Ground-state phase diagram of the Ising model on the rectangular lattice

The infinite rectangular lattice consists of the integer points (x, y), with metric R² = x² + 2y². Each site has a spin σ = ±1, and H = Σ J σᵢσⱼ, counting each pair once, with couplings labelled by symmetry class.

class | R² | example | pairs per site
1 | 1 | (0,0) to (1,0) | 1
2 | 2 | (0,0) to (0,1) | 1
3 | 3 | (0,0) to (1,1) | 2
6 | 8 | (0,0) to (0,2) | 1

Bound the ground-state energy per site, E₀, for all real J₁, J₂, J₃ and J₆.

With spatial averages C = ⟨σᵢσⱼ⟩, the energy per site is E = J₁C₁ + J₂C₂ + 2J₃C₃ + J₆C₆. An inequality that holds in every state of a small cluster can be averaged over all the cluster's symmetry images. That makes it a linear constraint on these moments in any configuration, periodic or not. Below, a, b, c, … are the values on a cluster's sites, in order, and brackets give the classes of their pairs.

On the right triangle a (0,0), b (1,0), c (0,1) [ab in class 1; ac in 2; bc in 3], ⟨(b+c−a)²⟩ = 3 − 2C₁ − 2C₂ + 2C₃ ≥ 1, as the sum is odd, so L₁ = 1 − C₁ − C₂ + C₃ ≥ 0.
On the sites of L₁, (a−b+c)² ≥ 1 gives L₂ = 1 − C₁ + C₂ − C₃ ≥ 0.
On the straight row a (0,0), b (0,1), c (0,2) [ab, bc in 2; ac in 6], (a−b+c)² ≥ 1 gives L₃ = 1 − 2C₂ + C₆ ≥ 0.
On (0,0), (1,1), (0,2) [ab, bc in 3; ac in 6], (a−b+c)² ≥ 1 gives L₄ = 1 − 2C₃ + C₆ ≥ 0.
On the sites of L₄, (a+b+c)² ≥ 1 gives L₅ = 1 + 2C₃ + C₆ ≥ 0.
On the sites of L₃, (a+b+c)² ≥ 1 gives L₆ = 1 + 2C₂ + C₆ ≥ 0.
On the sites of L₁, (a+b−c)² ≥ 1 gives L₇ = 1 + C₁ − C₂ − C₃ ≥ 0.
On the sites of L₁, (a+b+c)² ≥ 1 gives L₈ = 1 + C₁ + C₂ + C₃ ≥ 0.

These, with the obvious 1 − C₆ ≥ 0, enclose a polytope with 6 vertices. As E is linear, its least value at a vertex bounds E₀ from below.

vertex | k with Lₖ = 0 | C₁ | C₂ | C₃ | C₆ | E
I | 1, 2, 3, 4, 7 | 1 | 1 | 1 | 1 | J₁ + J₂ + 2J₃ + J₆
II | 1, 2, 5, 6, 8 | 1 | −1 | −1 | 1 | J₁ − J₂ − 2J₃ + J₆
III | 1, 3, 5, 7, 8 | −1 | 1 | −1 | 1 | J₂ + J₆ − J₁ − 2J₃
IV | 2, 4, 6, 7, 8 | −1 | −1 | 1 | 1 | 2J₃ + J₆ − J₁ − J₂
V | 1, 2, 3, 4, 5, 6 | 1 | 0 | 0 | −1 | J₁ − J₆
VI | 3, 4, 5, 6, 7, 8 | −1 | 0 | 0 | −1 | −J₁ − J₆

Periodic structures realize these:
I: σ = +1 everywhere.
II: σ = −1 only where y ≡ 0 mod 2 (2-site cell).
III: σ = −1 only where x ≡ 0 mod 2 (2-site cell).
IV: σ = −1 only where x + y ≡ 0 mod 2 (2-site cell).
V: σ = −1 only where y ≡ 0, 1 mod 4 (4-site cell).
VI: σ = −1 only where 2x + y ≡ 0, 1 mod 4 (4-site cell).

As all 6 are realized, the bound is always exact. A realized vertex is a ground state wherever no adjacent vertex (in brackets) is lower, for example:
IV: J₁ + J₂ ≥ 0 (I), J₁ ≥ 2J₃ (II), J₂ ≥ 2J₃ (III), 2J₁ + J₂ ≥ 2J₃ + 2J₆ (V), J₂ ≥ 2J₃ + 2J₆ (VI).
V: J₂ + 2J₃ + 2J₆ ≥ 0 (I), 2J₆ ≥ J₂ + 2J₃ (II), J₂ + 2J₆ ≥ 2J₁ + 2J₃ (III), 2J₃ + 2J₆ ≥ 2J₁ + J₂ (IV), J₁ ≤ 0 (VI).
VI: 2J₁ + J₂ + 2J₃ + 2J₆ ≥ 0 (I), 2J₁ + 2J₆ ≥ J₂ + 2J₃ (II), J₂ + 2J₆ ≥ 2J₃ (III), 2J₃ + 2J₆ ≥ J₂ (IV), J₁ ≥ 0 (V).

The last table starts from the box in which each moment has its own range, and admits the Lₖ by cluster size. It counts the region's vertices and those that a structure realizes. The searches whose results were kept took 0.5 s.

inequalities | vertices | realized | relative volume
none | 16 | 4 | 6.00
up to 3 sites | 6 | 6 | 1.00